A one-dimensional mixture of three Bose gases with contact repulsion

Spinless particles fill an infinite line, with ħ = 1, total density 1 and pair potentials λc δ(x − x′). We bound the ground-state energy per particle, E, at λ = 0.05, 0.1, 0.5 and 5.

Species | Density | Mass | c with A | c with B | c with C
A (boson) | 0.4 | 1 | 2 | 3 | 2
B (boson) | 0.3 | 1 | 3 | 3 | 3
C (boson) | 0.3 | 2 | 2 | 3 | 8

Bounds on E and e(γ) are rounded outwards (lower ones down, upper ones up). Gaps come from the printed numbers.

A Lieb–Liniger gas of density n, inverse mass μ and coupling g has the energy density μn³e(γ)/2, with γ = g/(μn). Here e rises from γ at weak coupling to π²/3, and is enclosed from its integral equation, at the unrounded γ. The lowest state of any symmetry is bosonic, so this is a lower bound for any set of species that share μ and g. Split H into such pieces, where the μ's of those that hold a species add to at most its 1/mass, and the g's of those that hold a pair to at most its λc. The pieces' energies add to a lower bound.

λ | Piece | n | μ | g | γ | e(γ) ≥ | Energy
0.05 | ABC | 1 | 0.3 | 0.1 | 0.333 | 0.2588 | 0.03882
0.05 | BC | 0.6 | 0.082 | 0.05 | 1.02 | 0.6470 | 0.00573
0.05 | C | 0.3 | 0.118 | 0.25 | 7.06 | 2.049 | 0.00326
So E ≥ 0.0478. Unused coupling: AB 0.05.
0.1 | ABC | 1 | 0.36 | 0.2 | 0.556 | 0.3995 | 0.07191
0.1 | BC | 0.6 | 0.088 | 0.1 | 1.89 | 1.012 | 0.00962
0.1 | C | 0.3 | 0.052 | 0.5 | 32.1 | 2.916 | 0.00205
So E ≥ 0.0835. Unused coupling: AB 0.1.
0.5 | ABC | 1 | 0.494 | 1 | 2.02 | 1.058 | 0.2613
0.5 | BC | 0.6 | 0.006 | 0.041 | 11.4 | 2.400 | 0.0016
0.5 | B | 0.3 | 0.5 | 0.459 | 3.06 | 1.367 | 0.0092
So E ≥ 0.272. Unused coupling: AB 0.5, BC 0.459, CC 2.959.
5 | ABC | 1 | 0.5 | 7 | 14.0 | 2.531 | 0.6328
5 | AB | 0.7 | 0.5 | 2.99 | 8.54 | 2.196 | 0.1883
So E ≥ 0.821. Unused coupling: AA 0.01, AB 5.01, AC 3, BB 5.01, BC 8, CC 33.

From above, a group of species shares one Lieb–Liniger wavefunction, with μ averaged over its particles and g over its pairs. Groups that overlap are independent, and add the mean field λc n n′ for each two of their species. Separate domains divide the line; n is then the density inside one, and its energy is weighted by its share.

λ | Group | Domain (share) | n | μ | g | γ | e(γ) ≤ | Energy
0.05 | A | 1 (0.69) | 40/69 | 1 | 0.1 | 0.173 | 0.1441 | 0.00969
0.05 | C | 1 (0.69) | 10/23 | 0.5 | 0.4 | 1.84 | 0.9935 | 0.01409
0.05 | B | 2 (0.31) | 30/31 | 1 | 0.15 | 0.155 | 0.1307 | 0.01836
Mean field adds 0.01739, so E ≤ 0.0596.
0.1 | A | 1 (0.69) | 40/69 | 1 | 0.2 | 0.345 | 0.2667 | 0.01793
0.1 | C | 1 (0.69) | 10/23 | 0.5 | 0.8 | 3.68 | 1.517 | 0.02151
0.1 | B | 2 (0.31) | 30/31 | 1 | 0.3 | 0.310 | 0.2430 | 0.03414
Mean field adds 0.03478, so E ≤ 0.1084.
0.5 | A | 1 (0.68) | 10/17 | 1 | 1 | 1.70 | 0.9412 | 0.0651
0.5 | C | 1 (0.68) | 15/34 | 0.5 | 4 | 18.1 | 2.676 | 0.0391
0.5 | B | 2 (0.32) | 15/16 | 1 | 1.5 | 1.60 | 0.9024 | 0.1190
Mean field adds 0.1765, so E ≤ 0.400.
5 | A | 1 (0.4) | 1 | 1 | 10 | 10.0 | 2.311 | 0.4622
5 | B | 2 (0.32) | 15/16 | 1 | 15 | 16.0 | 2.609 | 0.3440
5 | C | 3 (0.28) | 15/14 | 0.5 | 40 | 74.7 | 3.121 | 0.2687
So E ≤ 1.075.

Method | λ = 0.05 | λ = 0.1 | λ = 0.5 | λ = 5
E ≥, pieces of one species (0.02 s per λ) | 0.0198 | 0.0326 | 0.081 | 0.153
E ≥, pieces of up to two species (0.06 s) | 0.0359 | 0.0611 | 0.192 | 0.518
E ≥, pieces of up to three species (0.07 s) | 0.0478 | 0.0835 | 0.272 | 0.821
E ≤, all independent | 0.0634 | 0.1197 | 0.517 | 4.504
E ≤, one group | 0.0635 | 0.1173 | 0.416 | 1.135
E ≤, all apart | 0.0709 | 0.1265 | 0.405 | 1.075
E ≤, best grouping | 0.0596 | 0.1084 | 0.400 | 1.075
best gap/upper bound | 20% | 23% | 32% | 24%